The magnetization curve of the spin-(½, 1) Heisenberg dimerized J₁–J₂ chain

Each cell n ∈ ℤ has spins aₙ and bₙ of lengths ½ and 1 (ħ = 1), and

H = H₀ − h Sᶻ_total, with H₀ = Σₙ [aₙ·bₙ + 0.25 bₙ·aₙ₊₁ + 0.5 (aₙ·aₙ₊₁ + bₙ·bₙ₊₁)].

Bound M, the ground state's Sᶻ per cell, for h ≥ 0.

Bounds on energies, M and h are rounded outwards (lower ones down, upper ones up). Widths come from the printed bounds.

Let e(h) be the ground-state energy per cell. At h = 1.75, the translates of

K = 0.68 a₂·b₂ + 0.32 a₃·b₃ − 0.18 b₁·a₂ + 0.43 b₂·a₃ + 0.5 a₂·a₃ + 0.12 b₁·b₂ + 0.38 b₂·b₃ − 1.08 aᶻ₂ − 0.67 aᶻ₃ − 0.08 bᶻ₁ − 1.05 bᶻ₂ − 0.62 bᶻ₃

add up to H. The lowest sectors of K begin at −1.953 for total Sᶻ = 0 (26 states), −2.050 for 1 (22), −2.0541 for 2 (13) and −1.934 for 3 (5). So e(1.75) ≥ −2.055.

Below, L ≤ e comes in the same way from clusters of up to nine spins, with optimized weights. These are separate certificates, which are not printed, and L(1.75) = −1.997 improves on the bound from K. A matrix-product state with ⟨H₀⟩ ≤ ε and magnetization m (both rounded safely) gives e ≤ U = ε − hm, rounded up. Reversing all spins shows that M ≥ 0 for h > 0. A ground state at h is a trial state at h′, so (h′ − h)M ≤ U(h) − L(h′), and the best h′ on each side gives the last column. A cluster certificate proves M = 1.5 for h > 3.001.

h | ε | m | U | L | proved M
0 | −1.4654 | 0 | −1.4654 | −1.491 | within ±0.12
0.25 | −1.4593 | 0.0463 | −1.4708 | −1.498 | 0 to 0.19
0.5 | −1.4333 | 0.1142 | −1.4904 | −1.521 | 0 to 0.27
0.75 | −1.3737 | 0.2087 | −1.5302 | −1.562 | 0.06 to 0.38
1 | −1.2718 | 0.3247 | −1.5965 | −1.624 | 0.15 to 0.50
1.25 | −1.1222 | 0.4573 | −1.6938 | −1.721 | 0.27 to 0.60
1.5 | −0.9983 | 0.5472 | −1.8191 | −1.843 | 0.39 to 0.72
1.75 | −0.775 | 0.6848 | −1.9734 | −1.997 | 0.52 to 0.84
2 | −0.5265 | 0.8174 | −2.1613 | −2.183 | 0.65 to 0.96
2.25 | −0.2471 | 0.9489 | −2.3821 | −2.4 | 0.79 to 1.09
2.5 | 0.0605 | 1.0784 | −2.6355 | −2.654 | 0.94 to 1.19
2.75 | 0.4214 | 1.2157 | −2.9217 | −2.9317 | 1.07 to 1.32
3 | 1.25001 | 1.5 | −3.24999 | −3.25001 | 1.27 to 1.5
3.25 | 1.25 | 1.5 | −3.625 | −3.625 | 1.5

The trial magnetization rises at every step of this grid until it saturates.

At h = 1.5, the rows 1.25 and 1.75 give (−1.721 + 1.8191)/0.25 ≤ M ≤ (−1.8191 + 1.997)/0.25. That interval depends on the cluster (a run of sites in the order a₁, b₁, a₂, …) as follows. The row b₁…b₃ beats the −2.055 of K on the same cluster, because K has simple weights in place of the optimal ones.

best of up to three clusters of each length, by the sum of both L | L(1.25) | L(1.75) | M(1.5) | width, as a part of saturation | time
a₁…b₂ | −1.87501 | −2.12501 | 0 to 1.23 | 82% | 0.05 s
b₁…b₃ | −1.785 | −2.053 | 0.13 to 0.94 | 54% | 0.1 s
a₁…b₃ | −1.757 | −2.018 | 0.24 to 0.80 | 37% | 0.1 s
b₁…b₄ | −1.739 | −2.015 | 0.32 to 0.79 | 31% | 1 s
a₁…b₄ | −1.726 | −2.001 | 0.37 to 0.73 | 24% | 2 s
first table (up to 9 spins) | −1.721 | −1.997 | 0.39 to 0.72 | 22% | 6 s

The rounded table can't prove an exactly flat plateau, but it limits how wide one can be. A state of magnetization M has ⟨H₀⟩ ≥ L + hM for every row of the first table. To be a ground state it must lie at or below every trial energy, which is possible only between the fields listed here for chosen values of M.

M | ⟨H₀⟩ ≥ | lowest h | highest h
0 | −1.491 | 0 | (−1.4333 + 1.491)/0.1142 ≤ 0.51
1/2 | −1.093 | (−1.093 + 1.2718)/(0.5 − 0.3247) ≥ 1.01 | (−0.775 + 1.093)/(0.6848 − 0.5) ≤ 1.73
1 | −0.15 | (−0.15 + 0.5265)/(1 − 0.8174) ≥ 2.06 | (0.4214 + 0.15)/(1.2157 − 1) ≤ 2.65